Is there a complete gap above band 6 of a rhombohedral lattice with space group R3̄c?

An atom in the infinite continuum has H = −∇² + V with

V = −2 [cos(3x − 2y − z) − cos(3x − y + z) − cos(2x − 3y − z) + cos(2x + y + z) + cos(x − 3y + z) − cos(x + 2y − z)].

The coordinates are the phases bᵢ·r of the conventional cell's reciprocal basis, so ∇² = ∂x² + ∂x∂y + ∂y² + 0.25∂z², with energies in units of ħ²b₁²/2m. Reciprocal vectors G = (h, j, l) have integer entries with j + l − h divisible by 3, and |G|² = h² + hj + j² + 0.25l². Bound Δ = min E₇(k) − max E₆(k), over the whole Brillouin zone of the primitive cell. Γ is the point k = 0.

Bounds are rounded outwards (lower ones down, upper ones up), and squared distances are rounded up. Percentages and bounds on Δ come from the printed numbers, unless marked “before rounding” or “by slope”.

Term by term V ≥ −(2×6) = −12, and subdividing the cell proves V ≥ v = −8.79. Treated as separate oscillators (uncertified), the wells give Δ ≈ 2.0.

well at (in units of π) | per primitive cell | V | curvatures κ | quanta √(2κ) | lowest level
(0.90, 0.23, 1/6) | 6 | −8.78 | 1.97, 30.0, 31.7 | 1.98, 7.75, 7.96 | 0.07

Symmetry and time reversal leave 1/12 of the zone, a polyhedron with corners (5/12, 5/12, 0), (0, 0, 3/2), (0, 0, −3/2), (3/4, 0, −1/2), (1/4, 0, 3/2), (1/4, 0, −3/2), (2/3, 1/6, −1/2), (1/6, 1/6, 3/2) and (1/6, 1/6, −3/2), where |k|² ≤ 31/48. Plane waves up to a cutoff give upper bounds. On the rest H(k) ≥ d(G) = (|G| − |k|max)² − 8.79. If every d exceeds −0.1, subtracting Σ V|G⟩⟨G|V/(d + 0.1) over them (Schur) gives a lower matrix, whose levels below −0.1 are lower bounds at every k. Where a coarse search puts the edges, the two matrices give:

G² up to | waves | least d | E₆ at (11/24, 1/12, −1) | E₇ at (0, 0, 3/2)
4.25 | 27 | (√5 − 0.804)² − 8.79 ≈ −6.7 | ≤ 0.506, no lower bound | ≤ 0.563, no lower bound
7.25 | 69 | (√8 − 0.804)² − 8.79 ≈ −4.7 | ≤ −0.169, no lower bound | ≤ 0.076, no lower bound
12 | 143 | (√13.25 − 0.804)² − 8.79 ≈ −0.7 | ≤ −0.673, no lower bound | ≤ −0.294, no lower bound
19.25 | 281 | (√20 − 0.804)² − 8.79 ≈ 4.7 | [−1.350, −1.009] | [−0.796, −0.523]
26 | 439 | (√27 − 0.804)² − 8.79 ≈ 10.5 | [−1.203, −1.140] | [−0.579, −0.545]

With 439 waves, the symmetry points and corners show that Δ ≤ −0.545 + 1.149 = 0.604:

k | levels for V = 0 | lower bands, roughly | E₆ | E₇
Γ | 0, 5/4 (×6) | −1.75, −1.32, −1.32, −1.29, −1.10 | [−1.149, −1.099] | [−0.318, −0.285]
(1/2, 0, 1/2) | 5/16 (×2), 21/16 (×4), 29/16 (×6) | −1.58, −1.57, −1.25, −1.24, −1.12 | [−1.183, −1.120] | [−0.470, −0.432]
(0, 1/2, 1) | 1/2 (×2), 3/4 (×2), 5/4 (×2), 2 (×4) | −1.50, −1.45, −1.39, −1.32, −1.15 | [−1.202, −1.140] | [−0.455, −0.407]
(0, 0, 3/2) | 9/16 (×2), 17/16 (×6) | −1.37, −1.37, −1.33, −1.33, −1.33 | [−1.374, −1.326] | [−0.579, −0.545]
(5/12, 5/12, 0) | 25/48 (×3), 49/48, 61/48 (×2), 85/48 (×2) | −1.50, −1.49, −1.33, −1.31, −1.15 | [−1.203, −1.136] | [−0.449, −0.400]
(3/4, 0, −1/2) | 5/8 (×3), 7/8 (×2), 11/8 (×2) | −1.45, −1.38, −1.37, −1.29, −1.25 | [−1.285, −1.226] | [−0.558, −0.520]
(2/3, 1/6, −1/2) | 31/48 (×4), 55/48 (×2), 79/48 (×2) | −1.45, −1.44, −1.32, −1.31, −1.22 | [−1.281, −1.217] | [−0.552, −0.512]

In between, use that H(k) − |k|² is affine in k. Cut the domain into seven cells and freeze the six lowest states of each centre. Their top Ritz value is at least E₆ and convex in k, so the corners prove E₆ ≤ 0.183:

corners (worst 6 cells) | top Ritz value there
(5/12, 5/12, 0), (0, 0, 3/2), (0, 0, −3/2), (1/4, 0, −3/2) | −0.822, 0.183, −0.537, −0.625
(5/12, 5/12, 0), (0, 0, 3/2), (3/4, 0, −1/2), (1/4, 0, −3/2) | −0.985, 0.064, −1.007, −0.280
(5/12, 5/12, 0), (0, 0, 3/2), (1/4, 0, 3/2), (1/6, 1/6, 3/2) | −0.395, −1.154, −1.179, −1.175
(5/12, 5/12, 0), (0, 0, −3/2), (1/4, 0, −3/2), (1/6, 1/6, −3/2) | −0.410, −1.155, −1.161, −1.173
(5/12, 5/12, 0), (0, 0, 3/2), (3/4, 0, −1/2), (1/4, 0, 3/2) | −0.814, −0.725, −0.446, −0.857
(5/12, 5/12, 0), (3/4, 0, −1/2), (2/3, 1/6, −1/2), (1/6, 1/6, −3/2) | −0.896, −1.160, −1.180, −0.616

For E₇, cut the domain afresh, and in each cell add to the lower matrix a large multiple of the projector on the centre's six lowest states. That has rank six, so the least eigenvalue μ is still at most E₇. For any point c, μ − |k − c|² is concave in k, so its least value at the corners bounds the whole cell. With rounded entries this gives E₇ ≥ −1.620:

corners (worst 6 cells) | μ there | c | squared distance to c | least difference
(5/12, 5/12, 0), (0, 0, 3/2), (3/4, 0, −1/2), (1/4, 0, −3/2) | −0.466, −1.075, −0.679, −1.002 | (0.12, 0, 0.05) | 0.386, 0.541, 0.473, 0.618 | −1.620
(5/12, 5/12, 0), (0, 0, 3/2), (0, 0, −3/2), (1/4, 0, −3/2) | −0.520, −1.106, −0.963, −0.932 | (0.06, 0, 0.1) | 0.452, 0.494, 0.644, 0.677 | −1.609
(5/12, 5/12, 0), (0, 0, 3/2), (3/4, 0, −1/2), (1/4, 0, 3/2) | −0.613, −0.897, −0.955, −0.867 | (0.39, 0, 0.46) | 0.239, 0.423, 0.360, 0.290 | −1.320
(5/12, 5/12, 0), (0, 0, 3/2), (1/4, 0, 3/2), (1/6, 1/6, 3/2) | −0.939, −0.668, −0.638, −0.630 | (0.26, 0.26, 0.56) | 0.153, 0.424, 0.292, 0.248 | −1.092
(5/12, 5/12, 0), (0, 0, −3/2), (1/4, 0, −3/2), (1/6, 1/6, −3/2) | −0.927, −0.668, −0.640, −0.630 | (0.26, 0.26, −0.57) | 0.155, 0.420, 0.287, 0.243 | −1.088
(5/12, 5/12, 0), (3/4, 0, −1/2), (2/3, 1/6, −1/2), (1/6, 1/6, −3/2) | −0.640, −0.575, −0.564, −0.879 | (0.25, 0.25, −0.99) | 0.329, 0.248, 0.206, 0.086 | −0.969

Conversely, E₆ ≥ −1.149 at Γ and E₇ ≤ −0.545 at (0, 0, 3/2), so Δ ≤ 0.604. The slack is the distance to that, as a share of its size. Now bisect the worst cell repeatedly, each half keeping its parent's bound if that is better. Here the corner values and distances aren't rounded. For comparison, the last column uses only that √(E + 8.79) has slope at most 1 in k, with at least as many cells.

cells | max E₆ ≤ | min E₇ ≥ | Δ ≥ | slack | time | Δ ≥, by slope
7 + 7 | 0.183 | −1.617 | −1.800 | 398% | 1.3 s | −10.297
40 + 40 | −0.876 | −0.863 | 0.013 | 98% | 11 s | −4.084
200 + 200 | −1.050 | −0.598 | 0.452 | 25% | 62 s | −1.829

So 0.452 ≤ Δ ≤ 0.604, and the gap is complete. Before rounding, the cutoff's uncertainty in the two levels behind the upper bound makes up 55% of this interval. The cells that could still hold the edges are too spread out to locate them.

The same proof at other depths gives:

V scaled by | max E₆ | min E₇ | Δ
0.25 | [1.489, 1.587] | [0.933, 0.937] | [−0.654, −0.552]
0.5 | [0.765, 0.907] | [0.627, 0.633] | [−0.280, −0.132]
0.75 | [−0.072, 0.002] | [0.119, 0.131] | [0.117, 0.203]
1 | [−1.149, −1.050] | [−0.598, −0.545] | [0.452, 0.604]

The gap opens between 0.5 and 0.75 times this depth.